Anharmonic zero-point energy of NF₂⁻

In dimensionless normal coordinates q ∈ ℝ³, without rotational and Coriolis terms, model NF₂⁻ by H = Σωᵢ(pᵢ² + qᵢ²)/2 + V₃ + V₄ + 0.008Σqᵢ⁶, with pᵢ = −i∂ᵢ. In cm⁻¹, ω₁ = 838 (mixed), ω₂ = 620 (N–F stretch) and ω₃ = 398 (bend), and

V₃ = −28q₁³ − 22q₁²q₃ − 113q₁q₂² − 32q₂²q₃ − 17q₃³,
V₄ = 0.83q₁⁴ + 16q₁²q₂² + 0.13q₁²q₃² + 12q₁q₂²q₃ + 3q₂⁴ − 2.1q₂²q₃² + 1.1q₃⁴.

These are the leading terms, rounded, of a fit to B3LYP/def2-TZVPPD gradients, and the sextic wall is added by hand. Bound the lowest eigenvalue E. All claims are about this model, not about experiment.

Bounds, including any figure marked "at least", are rounded outwards (lower ones down, upper ones up), and the threshold for t is rounded up. Widths and percentages come from the printed numbers.

The wall is needed. Without it, the potential along q = t(−1, 2, 3) is 3450t² − 429t³ − 16.5t⁴, negative beyond t = 6.45, so a wave packet moved out there has arbitrarily low energy.

The harmonic ground state has energy 928, plus ¾(0.83 + 3 + 1.1) + ¼(16 + 0.13 − 2.1) = 7.205 from V₄ and 0.045 from the wall. So E ≤ 935.25. At second order, V₃'s mean slopes lower this by 98.5²/1676 + 52.5²/796 = 9.25, and its three-quantum states by 2.17 (1.54 from q₁q₂²). The result, 923.83, is no bound.

For polynomials Wᵢ(q), ‖(∂ᵢ + Wᵢ)ψ‖² ≥ 0 says that pᵢ² ≥ ∂ᵢWᵢ − Wᵢ². So E ≥ L if the potential plus Σωᵢ(∂ᵢWᵢ − Wᵢ²)/2 − L is a sum of squares. A semidefinite program finds W and Gram matrices of sizes 13 and 7, which are then made exact and checked. The slack is the distance from L to the best upper bound, 924.14, relative to the 11.1 by which the harmonic state lies above that.

terms in Wᵢ | coefficients | L | slack | time
linear | 7 | 697.1 | 2050% | 100 ms
linear, and qᵢ², qᵢ³ | 12 | 835.2 | 801% | 70 ms
any quadratic (without qᵢ³) | 17 | 915.7 | 76% | 100 ms
cubic in qᵢ and one other mode | 30 | 921.2 | 26% | 80 ms
any cubic | 33 | 921.5 | 24% | 100 ms

Ritz's method gives E ≤ 926.16 with up to 2 quanta (10 states), 924.15 with up to 4 quanta (35 states) and 924.14 with up to 6 quanta (84 states). Up to 14 quanta change none of these digits.

The last certificate's largest terms are

W₁ ≈ 0.999q₁ − 0.078 − 0.045q₂² − 0.033q₁² − 0.019q₁q₃
W₂ ≈ 1.002q₂ − 0.118q₁q₂ − 0.037q₂q₃ − 0.004q₂q₃² + 0.003q₁²q₂
W₃ ≈ 0.997q₃ − 0.092 − 0.042q₃² − 0.022q₂² − 0.014q₁²

To first order, −113q₁q₂² calls for 2·(−113)/2078 = −0.11 as the coefficient of q₁q₂ in W₂; the optimum has −0.12. The dual program is a relaxation: it minimizes the energy over moments of q that obey just these inequalities. The next table gives the fall in L when one Wᵢ alone is kept linear, and uncertified moments for linear W / cubic W / the best Ritz state.

mode | loss | ⟨q⟩ | ⟨q²⟩ | ⟨q⁴⟩
1 (838) | 82 | 0.048 / 0.118 / 0.116 | 0.653 / 0.521 / 0.518 | 42.96 / 0.66 / 0.81
2 (620) | 18 | 0 | 0.631 / 0.510 / 0.507 | 21.59 / 0.51 / 0.77
3 (398) | 27 | 0.090 / 0.134 / 0.132 | 0.892 / 0.526 / 0.525 | 55.27 / 0.79 / 0.84

Of the first row's slack, the second row (one-mode terms) removes 61%, and the fourth (those and pairs of modes) 98.7%. For this model of NF₂⁻, 921.5 ≤ E ≤ 924.14, a width of 0.29% of E. The harmonic value 928 is too high by at least 3.8, and the second-order one is not excluded. With the wall raised from 0.008, the same methods give [922.3, 924.3] (width 2.0) at 0.024 and [923.3, 924.6] (width 1.3) at 0.08.

Gaps and ratios use the printed bounds unless stated. Intermediate decimals and uncertified values are each rounded from full precision. The final lower bound is the row 'any cubic', and needs its whole certificate, not just the terms printed.